Two-sided bounds on the π ionization energies of fluorenone

Fluorenone, C₁₃H₈O, has the SMILES O=C1c2ccccc2-c2ccccc12, whose order numbers its heavy atoms. It is held planar, with these (y, z) in Å and their images under y → −y: O1 (0, −3.05), C2 (0, −1.83), C3 (−1.19, −0.92), C4 (−2.54, −1.24), C5 (−3.47, −0.19), C6 (−3.03, 1.14), C7 (−1.67, 1.46), C8 (−0.74, 0.42). Hydrogens lie on the outer bisectors, with C–H = 1.09 Å. Ĥ is the Coulomb Hamiltonian of 8 of its 14 valence π electrons (86 electrons in all are frozen) in 8 orbitals: π₄² π₅² π₆² π₇² of Hartree–Fock (RHF) in 6-31G, and the lowest 4 of the 7 virtual π combinations closest to the STO-3G space. Its rounded integrals define a finite-basis problem, not the continuum one. Energies are in eV, with totals counted from E(RHF) = −571.614 Eh. The Fock levels are π₄ −10.67 (19% each on C12 and C5), π₅ −9.66, π₆ −9.52 (14% each on C10 and C7), π₇ −8.30 (17% each on C12 and C5), π₈ 2.92 (19% on C2), π₉ 4.87 (16% each on C10 and C7), π₁₀ 5.98 (15% each on C11 and C6) and π₁₁ 7.29 (17% each on C12 and C5). Percentages are uncertified weights of orbitals on atoms and, below, of vectors in excitations i → a of the RHF determinant (only the largest are listed).

ψ is the lowest of 900 ¹A₁ states (in C₂v). Bound the vertical ionization energies I₁ ≤ I₂ ≤ …, counted within each symmetry, to ²A₂ and ²B₁ states of C₁₃H₈O⁺ in the same orbitals, with trial spaces of up to n + 1 holes and n particles (1h, 2h1p, …) and sharp floors under higher levels. Bounds are rounded outwards. Widths are taken from the printed bounds; other table entries, intermediate steps and diagnostics use unrounded values.

As exceptions, the intervals for I + ε and comparisons between bounds come from the printed numbers. In the tables, the Ritz value θ₁ is an upper bound, and so is rounded up.

A converged Temple bound fixes ψ's energy at −1.6000. Counted from there, Ritz values θ_j are upper bounds on I_j. Let W be the Gram matrix of their residuals, with W₁₁ = σ₁². Let β_m be level m + 1, rounded down after an untimed diagonalization and proved by a Cholesky factorization, so that I_(m+1) ≥ β_m. If θ_m < β_m, the eigenvalues of the m×m matrix θ_j δ_jk − W_jk/√((β_m − θ_j)(β_m − θ_k)) are lower bounds on I₁ to I_m (Lehmann; Temple for m = 1).

²A₂ has 1176 states, beginning with 92% π₇ hole, 92% π₆ hole, 66% π₅ π₇ → π₈ and 34% π₅ π₇ → π₈, and β₁ = 9.66, β₂ = 14.93 and β₃ = 15.43. The bare π₇ hole has θ = 8.302 + 1.600, and 13% of its variance is from 2h1p terms; its largest part is 6.1% π₅ π₆ π₇ → π₉ π₁₀. At 3h2p, θ₁ = 8.552, θ₂ = 9.734, W₁₁ = 2.290, W₂₂ = 2.322 and |W₁₂| = 0.09968. Temple gives I₁ ≥ 8.552 − 2.290/(9.66 − 8.552) ≈ 6.48. For m = 2 the diagonal is 8.552 − 2.290/6.378 = 8.19 and 9.734 − 2.322/5.196 = 9.29, and the coupling 0.09968/√(6.378×5.196) = 0.0173, so I₁ ≥ 8.19 and I₂ ≥ 9.28.
space | size | ms | θ₁ | σ₁ | I₁ ≥ (m = 1) | I₁ ≥ (m = 2) | I₁ ≥ (m = 3) | I₂ without β₁
1h | 2 | 2 | 9.91 | 5.19 | – | 4.00 | – | [4.57, 11.13]
2h1p | 34 | 2 | 9.60 | 4.72 | −337 | 5.04 | – | [5.49, 10.86]
3h2p | 206 | 4 | 8.56 | 1.51 | 6.48 | 8.19 | – | [9.28, 9.74]
4h3p | 588 | 24 | 8.53 | 1.20 | 7.24 | 8.29 | 8.31 | [9.41, 9.72]
5h4p | 970 | 86 | 8.4863 | 0.216 | 8.4465 | 8.4790 | 8.4795 | [9.6584, 9.6665]
6h5p | 1142 | 130 | 8.4858 | 0.146 | 8.4676 | 8.4824 | 8.4827 | [9.6613, 9.6661]
At 2h1p, m = 2 is 76 times as tight as Temple.

²B₁ has 1176 states, beginning with 92% π₅ hole, 90% π₄ hole, 60% π₇² → π₈ and 37% π₆ π₇ → π₈, and β₁ = 10.77, β₂ = 13.91 and β₃ = 14.95. The bare π₅ hole has θ = 9.665 + 1.600, and 9.1% of its variance is from 2h1p terms; its largest part is 8.0% π₅ π₆ π₇ → π₁₀ π₁₁. At 3h2p, Temple gives I₁ ≥ 9.873 − 1.530²/(10.77 − 9.873) ≈ 7.26.
space | size | ms | θ₁ | σ₁ | I₁ ≥ (m = 1) | I₁ ≥ (m = 2) | I₁ ≥ (m = 3) | I₂ without β₁
1h | 2 | 2 | 11.27 | 5.23 | – | −3.89 | – | [0.91, 12.28]
2h1p | 34 | 2 | 11.01 | 4.87 | – | 0.20 | −449 | [4.32, 11.96]
3h2p | 206 | 4 | 9.88 | 1.53 | 7.26 | 9.29 | −35.00 | [10.04, 10.86]
4h3p | 588 | 23 | 9.86 | 1.29 | 8.02 | 9.43 | 9.52 | [10.42, 10.82]
5h4p | 970 | 88 | 9.8056 | 0.211 | 9.7593 | 9.7947 | 9.7968 | [10.763, 10.777]
6h5p | 1142 | 140 | 9.8053 | 0.165 | 9.7768 | 9.7985 | 9.7999 | [10.7693, 10.7755]
At 4h3p, m = 3 is 5.4 times as tight as Temple. At 3h2p, m = 3 is 17 times looser than Temple.

The best bounds, including those from β, compare with Koopmans' theorem (ε is the Fock level, as rounded) as follows, for the distinct tabulated levels enclosed to within 2 eV:
state | largest part | I | width/I | Koopmans' −ε | I + ε
1 ²A₂ | 92% π₇ hole | [8.4827, 8.4858] | 0.037% | 8.30 | [0.1827, 0.1858]
2 ²A₂ | 92% π₆ hole | [9.6613, 9.6661] | 0.050% | 9.52 | [0.1413, 0.1461]
1 ²B₁ | 92% π₅ hole | [9.7999, 9.8053] | 0.055% | 9.66 | [0.1399, 0.1453]
2 ²B₁ | 90% π₄ hole | [10.77, 10.7755] | 0.051% | 10.67 | [0.1000, 0.1055]